Density-matrix bounds for the 1-silylvinyl radical (H₃SiCCH₂) as the C1–C2 bond stretches, (5e, 5o)

The model geometry is Cs, with these bond lengths in Å: C1–C2 1.31; Si–C2 1.82; C1–H1 1.10; C1–H2 1.10; Si–H3 1.50; Si–H4, Si–H5 1.49. Angles: C1–C2–Si 160°, H3–Si–C2 112°, H4–Si–C2 109°, H1–C1–C2 122°, H2–C1–C2 122°. Dihedrals: H4–Si–C2–C1 −120°, C1–C2–Si–H3 0°, H1–C1–C2–Si 180°, H2–C1–C2–Si 0°. From there C1–C2 is set to r = 1.1, 1.31, 1.6, 1.9, 2.2, 2.6 and 3.3 Å, the pieces moving rigidly. At each point H is the Coulomb Hamiltonian of 5 electrons in the 5 natural orbitals of a ²A′ CASSCF/def2-SVP solution, with 13 inner orbitals (11 a′, 2 a″) kept full. This finite model is defined by its integrals in double precision, and its lower bounds say nothing about the continuum.

Orbitals at 1.31 Å (Cs labels; main atomic weights):
1 (a′): σ(C1–C2); C1 2p 38%, C2 2p 32%
2 (a″): π(C1–C2); C2 2p 50%, C1 2p 49%
3 (a′): on C2; C2 2p 84%
4 (a″): π*(C1–C2); C1 2p 51%, C2 2p 48%
5 (a′): σ*(C1–C2); C2 2s 29%, C1 2p 24%, C1 2s 24%

E(r) is H's lowest doublet eigenvalue, in millihartree (mEh) from −367.342 hartree. The correlation energy will mean its depth below Φ, the high-spin determinant of these orbitals with most weight in that state. How do the lower bounds hold up along this path, and what do they prove about its shape?

Energy bounds are rounded outwards (lower ones down, upper ones up). The gaps and percentages that follow come from the printed numbers.

⟨H⟩ is linear in the one- and two-electron density matrices (the moments), so its minimum under conditions that every state obeys is a lower bound, here certified in interval arithmetic. The minimizing moments are called the optimum. With annihilators a, occupations n = a†a and their total N, ⟨B†B⟩ ≥ 0 for any linear combination B of monomials aa (D), a†a† (Q) or a†a (G). For aaa (T1) or a†aa (T2), the three-electron terms cancel in ⟨B†B + BB†⟩ ≥ 0. With S_z = S = 1/2, the sum rules are ⟨X(N↑ − 3)⟩ = ⟨X(N↓ − 2)⟩ = ⟨XS₊⟩ = 0 for X = 1 or a†a.

Full CI gives the trial state Ψ (²A′), which is numerically exact, so the gaps below are the lower bounds' own slack.
r | natural occupations | weight of Φ | correlation energy | E ≤
1.1 Å | 1.99 1.96 1.00 0.04 0.01 | 0.98 | 38.3 | 43.502
1.31 Å | 1.98 1.92 1.00 0.08 0.02 | 0.95 | 55.5 | −55.214
1.6 Å | 1.96 1.81 1.00 0.19 0.04 | 0.87 | 88.0 | −13.591
1.9 Å | 1.91 1.60 1.00 0.40 0.09 | 0.72 | 134 | 64.900
2.2 Å | 1.79 1.37 1.00 0.63 0.21 | 0.52 | 191 | 123.438
2.6 Å | 1.52 1.15 1.00 0.85 0.48 | 0.32 | 280 | 162.163
3.3 Å | 1.18 1.04 1.00 0.96 0.82 | 0.17 | 412 | 177.569
At 2.2 Å, 2.6 Å and 3.3 Å, Φ is a poor reference. It may lie well above the Hartree–Fock determinant, which would make the relative gaps there look smaller.

Lower bounds, with each gap as a share of the correlation energy:
r | DQ | DQG | DQG+T1 | DQG+T1+T2
1.1 Å | −14.7 (152%) | 42.622 (2.3%) | 43.362 (0.37%) | 43.498 (0.010%)
1.31 Å | −146.2 (164%) | −56.920 (3.1%) | −55.567 (0.64%) | −55.239 (0.045%)
1.6 Å | −171.7 (180%) | −17.56 (4.5%) | −14.518 (1.1%) | −13.764 (0.20%)
1.9 Å | −185 (186%) | 58.62 (4.7%) | 63.340 (1.2%) | 64.524 (0.28%)
2.2 Å | −233 (187%) | 117.47 (3.1%) | 122.081 (0.71%) | 123.063 (0.20%)
2.6 Å | −316 (171%) | 157.50 (1.7%) | 161.722 (0.16%) | 162.003 (0.057%)
3.3 Å | −403 (141%) | 176.788 (0.19%) | 177.555 (0.0034%) | 177.564 (0.0012%)
mean seconds | 0.08 | 0.2 | 0.2 | 1.0

Next is the DQG optimum, uncertified. An eigenvalue is the least value of a condition's mean square over B with coefficients of norm 1 (– if above −10⁻⁵).
r | DQG gap | largest difference from Ψ's occupations | T1 eigenvalue | T2 eigenvalue | gap closed by T1
1.1 Å | 0.880 | 0.0018 | −0.00085 | −0.0012 | 84%
1.31 Å | 1.706 | 0.0052 | −0.0020 | −0.0029 | 79%
1.6 Å | 3.969 | 0.014 | −0.0052 | −0.0083 | 77%
1.9 Å | 6.28 | 0.012 | −0.011 | −0.018 | 75%
2.2 Å | 5.968 | 0.022 | −0.021 | −0.029 | 77%
2.6 Å | 4.663 | 0.036 | −0.040 | −0.059 | 91%
3.3 Å | 0.781 | 0.029 | −0.048 | −0.079 | 98%

At 1.31 Å, Ψ has the leading weights |22100⟩ 0.948, |20120⟩ 0.031, |11111⟩ 0.0087 (digits are occupations of that point's natural orbitals, in order). The DQG optimum violates T2, for example on orbitals 1 [σ(C1–C2)], 3 [on C2] and 5 [σ*(C1–C2)]. Take B₁ = a†₃↑a₁↓a₁↑ and B₂ = a†₃↓a₅↓a₁↓ (braces are anticommutators).
rounded mean of | Ψ | DQG
{B₁†, B₁} = n₁↑n₁↓(1−n₃↑) + (1−n₁↑)(1−n₁↓)n₃↑ = n₃↑ + n₁↑n₁↓ − n₁↑n₃↑ − n₁↓n₃↑ | 0.0079 | 0.0080
{B₂†, B₂} = n₁↓(1−n₃↓)n₅↓ + (1−n₁↓)n₃↓(1−n₅↓) | 0.0017 | 0.0007
{B₁†, B₂} = −[n₁↓ + (1−n₁↓)]a†₁↑a†₃↓a₅↓a₃↑ = −a†₁↑a†₃↓a₅↓a₃↑ | −0.0032 | −0.0042
In the last column the cross term's size exceeds the Cauchy–Schwarz limit √(0.0080×0.0007) = 0.0024. For B = B₁ + 2B₂, ⟨B†B + BB†⟩ = 0.0080 + 4×0.0007 − 4×0.0042 = −0.0060, against 0.0019 in Ψ. Alone, this 2×2 block gives E ≥ −56.780, closing 8.2% of the gap.

That optimum also violates T1, for example on orbitals 1 [σ(C1–C2)], 3 [on C2] and 5 [σ*(C1–C2)]. Take B₁ = a₃↓a₁↓a₁↑ and B₂ = a₅↓a₃↑a₁↓.
rounded mean of | Ψ | DQG
{B₁†, B₁} = n₁↑n₁↓n₃↓ + (1−n₁↑)(1−n₁↓)(1−n₃↓) = 1 − n₁↑ − n₁↓ − n₃↓ + n₁↑n₁↓ + n₁↑n₃↓ + n₁↓n₃↓ | 0.0078 | 0.0077
{B₂†, B₂} = n₁↓n₃↑n₅↓ + (1−n₁↓)(1−n₃↑)(1−n₅↓) | 0.0016 | 0.0006
{B₁†, B₂} = −[n₁↓ + (1−n₁↓)]a†₁↑a†₃↓a₅↓a₃↑ = −a†₁↑a†₃↓a₅↓a₃↑ | −0.0032 | −0.0042
In the last column the cross term's size exceeds the Cauchy–Schwarz limit √(0.0077×0.0006) = 0.0021. For B = B₁ + 2B₂, ⟨B†B + BB†⟩ = 0.0077 + 4×0.0006 − 4×0.0042 = −0.0067, against 0.0014 in Ψ. Alone, this 2×2 block gives E ≥ −56.793, closing 7.4% of the gap.

At 1.9 Å, where the DQG gap is largest in mEh, Ψ has the leading weights |22100⟩ 0.719, |20120⟩ 0.131, |21110⟩ 0.083. The DQG optimum violates T1, for example on orbitals 1 [σ(C1–C2)], 2 [π(C1–C2)], 4 [π*(C1–C2)] and 5 [σ*(C1–C2)]. Take B₁ = a₅↓a₂↑a₁↑ and B₂ = a₄↑a₂↓a₂↑.
rounded mean of | Ψ | DQG
{B₁†, B₁} = n₁↑n₂↑n₅↓ + (1−n₁↑)(1−n₂↑)(1−n₅↓) = 1 − n₁↑ − n₂↑ − n₅↓ + n₁↑n₂↑ + n₁↑n₅↓ + n₂↑n₅↓ | 0.003 | 0.001
{B₂†, B₂} = n₂↑n₂↓n₄↑ + (1−n₂↑)(1−n₂↓)(1−n₄↑) | 0.001 | −0.001
{B₁†, B₂} = −[n₂↑ + (1−n₂↑)]a†₁↑a†₅↓a₄↑a₂↓ = −a†₁↑a†₅↓a₄↑a₂↓ | 0.000 | −0.006
The last column's −0.001 for B₂ is already impossible, and the cross term makes it worse. For B = B₁ + B₂, ⟨B†B + BB†⟩ = 0.001 − 0.001 − 2×0.006 = −0.012, against 0.004 in Ψ. Alone, this 2×2 block gives E ≥ 58.82, closing 3.2% of the gap.

That optimum also violates T2, for example on orbitals 1 [σ(C1–C2)], 2 [π(C1–C2)], 4 [π*(C1–C2)] and 5 [σ*(C1–C2)]. Take B₁ = a†₁↑a₂↓a₁↓ and B₂ = a†₄↑a₅↓a₁↓.
rounded mean of | Ψ | DQG
{B₁†, B₁} = (1−n₁↑)n₁↓n₂↓ + n₁↑(1−n₁↓)(1−n₂↓) = n₁↑ − n₁↑n₁↓ − n₁↑n₂↓ + n₁↓n₂↓ | 0.0041 | 0.0041
{B₂†, B₂} = n₁↓(1−n₄↑)n₅↓ + (1−n₁↓)n₄↑(1−n₅↓) | 0.0028 | 0.0012
{B₁†, B₂} = [n₁↓ + (1−n₁↓)]a†₂↓a†₄↑a₅↓a₁↑ = a†₂↓a†₄↑a₅↓a₁↑ | 0.0004 | 0.0059
In the last column the cross term's size exceeds the Cauchy–Schwarz limit √(0.0041×0.0012) = 0.0022. For B = B₁ − B₂, ⟨B†B + BB†⟩ = 0.0041 + 0.0012 − 2×0.0059 = −0.0065, against 0.0061 in Ψ. Alone, this 2×2 block gives E ≥ 58.69, closing 1.1% of the gap.

At 3.3 Å, Ψ has the leading weights |22100⟩ 0.174, |11111⟩ 0.158, |20120⟩ 0.154. The DQG optimum violates T2, for example on orbitals 1 [σ(C1–C2)], 2 [π(C1–C2)], 4 [π*(C1–C2)] and 5 [σ*(C1–C2)]. Take B₁ = a†₄↑a₅↓a₅↑ and B₂ = a†₂↓a₅↓a₁↓.
rounded mean of | Ψ | DQG
{B₁†, B₁} = (1−n₄↑)n₅↑n₅↓ + n₄↑(1−n₅↑)(1−n₅↓) = n₄↑ − n₄↑n₅↑ − n₄↑n₅↓ + n₅↑n₅↓ | 0.354 | 0.426
{B₂†, B₂} = n₁↓(1−n₂↓)n₅↓ + (1−n₁↓)n₂↓(1−n₅↓) | 0.159 | 0.066
{B₁†, B₂} = [n₅↓ + (1−n₅↓)]a†₂↓a†₅↑a₄↑a₁↓ = a†₂↓a†₅↑a₄↑a₁↓ | 0.225 | 0.190
In the last column the cross term's size exceeds the Cauchy–Schwarz limit √(0.426×0.066) = 0.168. For B = B₁ − 2B₂, ⟨B†B + BB†⟩ = 0.426 + 4×0.066 − 4×0.190 = −0.070, against 0.090 in Ψ. Alone, this 2×2 block, the better of two tried, gives E ≥ 176.790, closing 0.3% of the gap.

One point's lower bound and another's upper bound enclose E(3.3 Å) − E(1.31 Å), which the trial energies put at 232.783.
conditions | at least | at most | width over that
DQG | 176.788 − (−55.214) = 232.002 | 177.569 − (−56.920) = 234.489 | 1.1%
DQG+T1 | 177.555 − (−55.214) = 232.769 | 177.569 − (−55.567) = 233.136 | 0.16%
DQG+T1+T2 | 177.564 − (−55.214) = 232.778 | 177.569 − (−55.239) = 232.808 | 0.013%
DQG proves that 1.31 Å is the lowest of these points in this orbital space, whereas DQ cannot rule out 1.6 Å, 1.9 Å, 2.2 Å, 2.6 Å or 3.3 Å.